A copper complex with 6 nuclei, in a field

An electron spin 1/2 has H = 60 Sᶻ + Σ A S·I (model values, MHz) with 1 × ⁶³Cu (I = 3/2, A = 30), 1 × ¹⁴N (I = 1, A = 20) and 4 × ¹⁴N (I = 1, A = 15). Bound the lowest energy E at M = Sᶻ + Σ Iᶻ = −4, 0 and 2.

Bounds are rounded outwards (lower ones down, upper ones up), and the pieces' minima and the coefficients in Hψ/ψ are rounded down. Gains and percentages come from the printed bounds.

A star of bonds has no sign problem, so by Perron–Frobenius each group's total spin K is maximal in the lowest state, K = (3/2, 1, 4). Give each a piece A S·K + βSᶻ − μm, with m = Sᶻ + Kᶻ. These sum to H − μM if Σβ = 60 + 2μ, and then E ≥ μM + the sum of their minima. Their lower Breit–Rabi levels are −A/4 − μm − ½√(A²(K+½)² + 2Aβm + β²), or AK/2 ± β/2 − μm in the stretched states m = ±(K+½). With μ = 0, β = (35, 25, 0) gives E ≥ −49.109 − 27.500 − 37.500 = −114.109 at every M.

Barta's bound is E ≥ min Hψ/ψ for any ψ > 0, with the off-diagonal elements made negative. View a group as 2K qubits with n up, and take ψ = Π zⁿ. To the diagonal energy, flip-flops add −Σ|A|z(2K − n)/2 with the electron up, and −Σ|A|n/(2z) with it down.

M = −4. The basis state Sᶻ = 1/2, Kᶻ = (−3/2, −1, −2) gives E ≤ (60 − 30×3/2 − 20×1 − 15×2)/2 = −17.5. With μ = −4 the minima are:
  A = 30, β = 15, at m = −1: −7.5 − 4 − ½√(60² − 900 + 15²) ≥ −38.542
  A = 20, β = 6, at m = −1/2: −5 − 2 − ½√(30² − 120 + 6²) ≥ −21.283
  A = 15, β = 31, at m = −5/2: −3.75 − 10 − ½√(67.5² − 2325 + 31²) ≥ −42.000
So E ≥ −38.542 − 21.283 − 42.000 + 16 = −85.825. With z = (0.757, 0.403, 0.275), Hψ/ψ is at least:
  electron up, Σn = 2: −91.125 + 26.355n₁ + 14.03n₂ + 9.562n₃, least at (0, 0, 2): −72.001
  electron down, Σn = 3: 32.5 − 34.816n₁ − 34.814n₂ − 34.773n₃, least at (3, 0, 0): −71.948
So E ≥ −72.001 by Barta. Diagonalizing 15 states certifies [−62.548, −62.547], with ⟨Kᶻ⟩ ≈ (−0.66, −0.59, −2.80).

M = 0. The basis state Sᶻ = −1/2, Kᶻ = (3/2, 1, −2) gives E ≤ −(60 + 30×3/2 + 20×1 − 15×2)/2 = −47.5. With μ = −3.3 the minima are:
  A = 30, β = 13, at m = 0: −7.5 − ½√(60² + 13²) ≥ −38.197
  A = 20, β = 10.4, at m = −1/2: −5 − 1.65 − ½√(30² − 208 + 10.4²) ≥ −20.794
  A = 15, β = 30, at m = −1/2: −3.75 − 1.65 − ½√(67.5² − 450 + 30²) ≥ −40.778
So E ≥ −38.197 − 20.794 − 40.778 = −99.769. With z = (1.44, 1.44, 1.44), Hψ/ψ is at least:
  electron up, Σn = 6: −212.5 + 36.6n₁ + 24.4n₂ + 18.3n₃, least at (0, 0, 6): −102.7
  electron down, Σn = 7: 32.5 − 25.417n₁ − 16.945n₂ − 12.709n₃, least at (3, 2, 2): −103.059
So E ≥ −103.059 by Barta. Diagonalizing 24 states certifies [−80.057, −80.056], with ⟨Kᶻ⟩ ≈ (0.40, 0.11, −0.29).

M = 2. The basis state Sᶻ = −1/2, Kᶻ = (3/2, 1, 0) gives E ≤ −(60 + 30×3/2 + 20×1)/2 = −62.5. With μ = −3 the minima are:
  A = 30, β = 13, at m = 1: −7.5 + 3 − ½√(60² + 780 + 13²) ≥ −38.224
  A = 20, β = 9, at m = −1/2: −5 − 1.5 − ½√(30² − 180 + 9²) ≥ −20.651
  A = 15, β = 32, at m = 1/2: −3.75 + 1.5 − ½√(67.5² + 480 + 32²) ≥ −41.174
So E ≥ −38.224 − 20.651 − 41.174 − 6 = −106.049. With z = (1.8, 2.5, 3.7), Hψ/ψ is at least:
  electron up, Σn = 8: −385.5 + 42n₁ + 35n₂ + 35.25n₃, least at (0, 2, 6): −104
  electron down, Σn = 9: 32.5 − 23.334n₁ − 14n₂ − 9.528n₃, least at (3, 2, 4): −103.614
So E ≥ −104 by Barta. Diagonalizing 23 states certifies [−87.2642, −87.2641], with ⟨Kᶻ⟩ ≈ (0.81, 0.42, 1.08).

Each bound's distance from the upper end of E's enclosure, relative to that end's gain below the basis state. The last two bounds optimize a log ψ that is quadratic in the n's:
M | gain | pieces | Barta | quadratic, lower | quadratic, upper
−4 | 45.047 | 52% | 21% | −62.595 (0.11%) | −62.547 (<0.01%)
0 | 32.556 | 61% | 71% | −80.55 (1.5%) | −80.053 (<0.01%)
2 | 24.7641 | 76% | 68% | −88.11 (3.4%) | −87.2578 (0.025%)